Two-electron density-matrix bounds for triplet SeS, (12e, 8o)

The bond length is set to 2.04 Å. H is the Coulomb Hamiltonian of 12 electrons in the 8 natural orbitals of a ³A₂ CASSCF/cc-pVDZ solution, with 19 inner orbitals (10 a₁, 1 a₂, 4 b₁, 4 b₂) kept full. This finite model is defined by its integrals in double precision, and its lower bounds say nothing about the continuum.

Orbitals (C2v labels; main atomic weights):
1 (a₁): mainly s (σ); S 3s 50%, Se 4s 48%
2 (a₁): mainly s (σ); Se 4s 44%, S 3s 42%
3 (b₁), 4 (b₂): π; S 3p 52%, Se 4p 47%
5 (a₁): σ; S 3p 50%, Se 4p 46%
6 (b₁), 7 (b₂): π*; Se 4p 52%, S 3p 48%
8 (a₁): σ*; Se 4p 44%, S 3p 39%

The determinant Φ with occupations |22222110⟩ and unpaired spins up lies at −2797.3373 hartree. E is H's lowest triplet eigenvalue, in millihartree (mEh) from there, and −E will be called the correlation energy. How closely does each positivity condition bound E, and what does it forbid?

Energy bounds are rounded outwards (lower ones down, upper ones up). The gaps and percentages that follow come from the printed numbers, and are rounded down where marked ≥.

⟨H⟩ is linear in the one- and two-electron density matrices (the moments), so its minimum under conditions that every state obeys is a lower bound, here certified in interval arithmetic. The minimizing moments are called the optimum. With annihilators a, occupations n = a†a and their total N, ⟨B†B⟩ ≥ 0 for any linear combination B of monomials aa (D), a†a† (Q) or a†a (G). For aaa (T1) or a†aa (T2), the three-electron terms cancel in ⟨B†B + BB†⟩ ≥ 0. With S_z = S = 1, the sum rules are ⟨X(N↑ − 7)⟩ = ⟨X(N↓ − 5)⟩ = ⟨XS₊⟩ = 0 for X = 1 or a†a. They fix 21 ↑↑, 35 ↑↓ and 10 ↓↓ electron pairs, and 0, 3 and 3 hole pairs. The 876 distinct moments fill blocks of these sizes.
operators | A₁ | A₂ | B₁ | B₂
D, Q, ΔS_z = 0 | 24 | 8 | 16 | 16
D, Q, ΔS_z = ±1 | 8 | 4 | 8 | 8
G, ΔS_z = 0 | 48 | 16 | 32 | 32
G, ΔS_z = ±1 | 24 | 8 | 16 | 16
T1, ΔS_z = ±1/2 | 64 | 48 | 56 | 56
T1, ΔS_z = ±3/2 | 12 | 16 | 14 | 14
T2, ΔS_z = ±1/2 | 224 | 144 | 184 | 184
T2, ΔS_z = ±3/2 | 64 | 48 | 56 | 56

H couples Φ by V = 75 mEh to a function with occupations |22112220⟩ that lies Δ = 299 above it, so those two alone reach about Δ/2 − √(V² + Δ²/4) = −18. Full CI (96 ³A₂ functions) gives a state Ψ with the leading weights |22222110⟩ 0.940, |22112220⟩ 0.024, |22121211⟩ 0.012, |22211121⟩ 0.012, |22220112⟩ 0.0062, |21222111⟩ 0.0013 and occupations 1.999, 1.996, 1.961, 1.961, 1.960, 1.038, 1.038, 0.046. Ψ proves E ≤ −50.1636 and is numerically exact, so a lower bound's gap to that is its own slack. Among cheaper upper bounds, CISD (47 functions) gives −48.0 and CISDT (84 functions) gives −48.60, with excitations counted by orbital occupations.

In the ladder, Pauli caps each spin orbital at one electron. An eigenvalue is the least value of a condition's mean square over B with coefficients of norm 1, and the last column has those below −10⁻⁵ of the next two conditions, at each optimum.
conditions | E ≥ | gap | gap over −E | seconds | eigenvalues
D | −10343 | 10292.8364 | 20519% | 0.3 | Q −4.8, G −30
D+Pauli | −6553 | 6502.8364 | 12963% | 0.2 | Q −1.0, G −8.3
DQ | −183.5 | 133.3364 | 266% | 0.3 | G −0.55, T1 −0.26
DG | −63.19 | 13.0264 | 26% | 0.5 | Q −0.031, T1 −0.0097
DQG | −51.955 | 1.7914 | 3.6% | 0.6 | T1 −0.0013, T2 −0.0036
DQG+T1 | −51.769 | 1.6054 | 3.2% | 1 | T2 −0.0031
DQG+T2 | −50.1993 | 0.0357 | 0.071% | 7.1 | –
DQG+T1+T2 | −50.1993 | 0.0357 | 0.071% | 7.4 | –

D alone lets orbital 2 [mainly s (σ)] hold 5.77 electrons, and Pauli closes 37% of the D gap.

The D+Pauli optimum violates Q, for example on orbitals 2 [mainly s (σ)] and 4 [π]. For B = a†₂↑a†₄↑, B†B = (1−n₂↑)(1−n₄↑) = 1 − n₂↑ − n₄↑ + n₂↑n₄↑ has the rounded mean 0.000 in Ψ, but −0.846 in that optimum. In all, Q closes 98% of the D+Pauli gap. Imposing this inequality alone gives E ≥ −6537, or 0.3% of the gain from Q. All of Q on these 2 orbitals gives E ≥ −6495, or 0.9% of that gain.

The DQ optimum violates G, for example on orbitals 3, 4 [π], 5 [σ], 6, 7 [π*] and 8 [σ*]. Take B₁ = a†₇↓a₄↓, B₂ = a†₃↓a₆↓ and B₃ = a†₅↓a₈↓.
rounded mean of | Ψ | DQ
B₁†B₁ = n₄↓(1−n₇↓) = n₄↓ − n₄↓n₇↓ | 0.961 | 0.876
B₂†B₂ = (1−n₃↓)n₆↓ = n₆↓ − n₃↓n₆↓ | 0.038 | 0.123
B₃†B₃ = (1−n₅↓)n₈↓ = n₈↓ − n₅↓n₈↓ | 0.018 | 0.120
B₁†B₂ = a†₄↓a₇↓a†₃↓a₆↓ = a†₃↓a†₄↓a₇↓a₆↓ | −0.154 | −0.328
B₁†B₃ = a†₄↓a₇↓a†₅↓a₈↓ = a†₄↓a†₅↓a₈↓a₇↓ | 0.073 | 0.324
B₂†B₃ = a†₆↓a₃↓a†₅↓a₈↓ = −a†₅↓a†₆↓a₈↓a₃↓ | −0.018 | 0.000
For B = B₁ + B₂ − B₃, the last column gives ⟨B†B⟩ = 0.876 + 0.123 + 0.120 − 2×0.328 − 2×0.324 − 2×0.000 = −0.185, against 0.599 in Ψ. In all, G closes 99% of the DQ gap. Imposing this 3×3 block alone gives E ≥ −173.7, or 7.4% of the gain from G. All of G on these 6 orbitals gives E ≥ −55.46, or 97% of that gain.

The DG optimum violates Q, for example on orbitals 6, 7 [π*]. For B = a†₆↑a†₇↑, B†B = (1−n₆↑)(1−n₇↑) = 1 − n₆↑ − n₇↑ + n₆↑n₇↑ has the rounded mean 0.000 in Ψ, but −0.013 in that optimum. In all, Q closes 86% of the DG gap. Imposing this inequality alone gives E ≥ −62.68, or 4.5% of the gain from Q. All of Q on these 2 orbitals gives E ≥ −62.68, or 4.5% of that gain.

The DQG optimum violates T1, for example on orbitals 1 [mainly s (σ)], 3, 4 [π] and 6, 7 [π*]. Take B₁ = a₄↓a₃↓a₁↓ and B₂ = a₇↓a₆↓a₁↓ (braces are anticommutators).
rounded mean of | Ψ | DQG
{B₁†, B₁} = n₁↓n₃↓n₄↓ + (1−n₁↓)(1−n₃↓)(1−n₄↓) = 1 − n₁↓ − n₃↓ − n₄↓ + n₁↓n₃↓ + n₁↓n₄↓ + n₃↓n₄↓ | 0.9489 | 0.9464
{B₂†, B₂} = n₁↓n₆↓n₇↓ + (1−n₁↓)(1−n₆↓)(1−n₇↓) | 0.0259 | 0.0282
{B₁†, B₂} = [n₁↓ + (1−n₁↓)]a†₃↓a†₄↓a₇↓a₆↓ = a†₃↓a†₄↓a₇↓a₆↓ | −0.1537 | −0.1647
In the last column the cross term's size exceeds the Cauchy–Schwarz limit √(0.9464×0.0282) = 0.1634. For B = B₁ + 6B₂, ⟨B†B + BB†⟩ = 0.9464 + 36×0.0282 − 12×0.1647 = −0.0148, against 0.0369 in Ψ. In all, T1 closes 10% of the DQG gap. Imposing this 2×2 block alone gives E ≥ −51.943, or 6.5% of the gain from T1. All of T1 on these 5 orbitals gives E ≥ −51.940, or 8.1% of that gain.

The DQG optimum violates T2, for example on orbitals 3 [π], 5 [σ], 6 [π*] and 8 [σ*]. Take B₁ = a†₃↑a₈↓a₆↓ and B₂ = a†₈↑a₈↓a₅↓.
rounded mean of | Ψ | DQG
{B₁†, B₁} = (1−n₃↑)n₆↓n₈↓ + n₃↑(1−n₆↓)(1−n₈↓) = n₃↑ − n₃↑n₆↓ − n₃↑n₈↓ + n₆↓n₈↓ | 0.94771 | 0.94410
{B₂†, B₂} = n₅↓(1−n₈↑)n₈↓ + (1−n₅↓)n₈↑(1−n₈↓) | 0.00081 | 0.00004
{B₁†, B₂} = [n₈↓ + (1−n₈↓)]a†₆↓a†₈↑a₅↓a₃↑ = a†₆↓a†₈↑a₅↓a₃↑ | −0.01417 | −0.01848
In the last column the cross term's size exceeds the Cauchy–Schwarz limit √(0.94410×0.00004) = 0.00615. For B = B₁ + 33B₂, ⟨B†B + BB†⟩ = 0.94410 + 1089×0.00004 − 66×0.01848 = −0.23202, against 0.89458 in Ψ. In all, T2 closes 98% of the DQG gap. Imposing this 2×2 block alone gives E ≥ −51.950, or 0.3% of the gain from T2. All of T2 on these 4 orbitals gives E ≥ −51.909, or 2.6% of that gain.

The DQG+T1 optimum violates T2, for example on orbitals 2 [mainly s (σ)], 5 [σ] and 8 [σ*]. Take B₁ = a†₈↑a₅↓a₂↓ and B₂ = a†₈↑a₈↓a₅↓.
rounded mean of | Ψ | DQG+T1
{B₁†, B₁} = n₂↓n₅↓(1−n₈↑) + (1−n₂↓)(1−n₅↓)n₈↑ = n₈↑ + n₂↓n₅↓ − n₂↓n₈↑ − n₅↓n₈↑ | 0.96418 | 0.96043
{B₂†, B₂} = n₅↓(1−n₈↑)n₈↓ + (1−n₅↓)n₈↑(1−n₈↓) | 0.00081 | 0.00005
{B₁†, B₂} = −[n₅↓(1−n₈↑) − (1−n₅↓)n₈↑]a†₂↓a₈↓ = −(n₅↓ − n₈↑)a†₂↓a₈↓ | 0.01686 | 0.01727
In the last column the cross term's size exceeds the Cauchy–Schwarz limit √(0.96043×0.00005) = 0.00693. For B = B₁ − 36B₂, ⟨B†B + BB†⟩ = 0.96043 + 1296×0.00005 − 72×0.01727 = −0.21821, against 0.80002 in Ψ. In all, T2 closes 98% of the DQG+T1 gap. Imposing this 2×2 block alone gives E ≥ −51.765, or 0.3% of the gain from T2. All of T2 on these 3 orbitals gives E ≥ −51.764, or 0.3% of that gain.

The optima's moments, here and above, are uncertified. In this selection, n with no arrow counts both spins, and S is an orbital's spin.
rounded mean of | Ψ | DQG+T1+T2 | DQG+T1 | DQG | DQ
n₁ | 1.999 | 1.999 | 1.999 | 1.999 | 1.998
n₂ | 1.996 | 1.996 | 1.996 | 1.996 | 1.991
n₃, n₄ | 1.961 | 1.961 | 1.958 | 1.958 | 1.877
n₅ | 1.960 | 1.960 | 1.957 | 1.957 | 1.759
n₆, n₇ | 1.038 | 1.038 | 1.042 | 1.042 | 1.123
n₈ | 0.046 | 0.046 | 0.049 | 0.049 | 0.252
a†₈↑a†₈↓a₅↓a₅↑ | −0.082 | −0.082 | −0.085 | −0.086 | −0.323
a†₈↑a†₈↓a₂↓a₂↑ | −0.032 | −0.032 | −0.035 | −0.035 | −0.023
a†₈↑a†₈↓a₁↓a₁↑ | −0.019 | −0.019 | −0.021 | −0.021 | −0.013
S₆·S₇ | 0.237 | 0.237 | 0.236 | 0.236 | 0.219
S₅·S₈ | −0.018 | −0.018 | −0.019 | −0.019 | 0.000

So −50.1993 ≤ E ≤ −50.1636. CISD provably holds at least 48.0/51.955 ≥ 92.3% of the correlation energy by DQG, and 48.0/50.1993 ≥ 95.6% by DQG+T1+T2.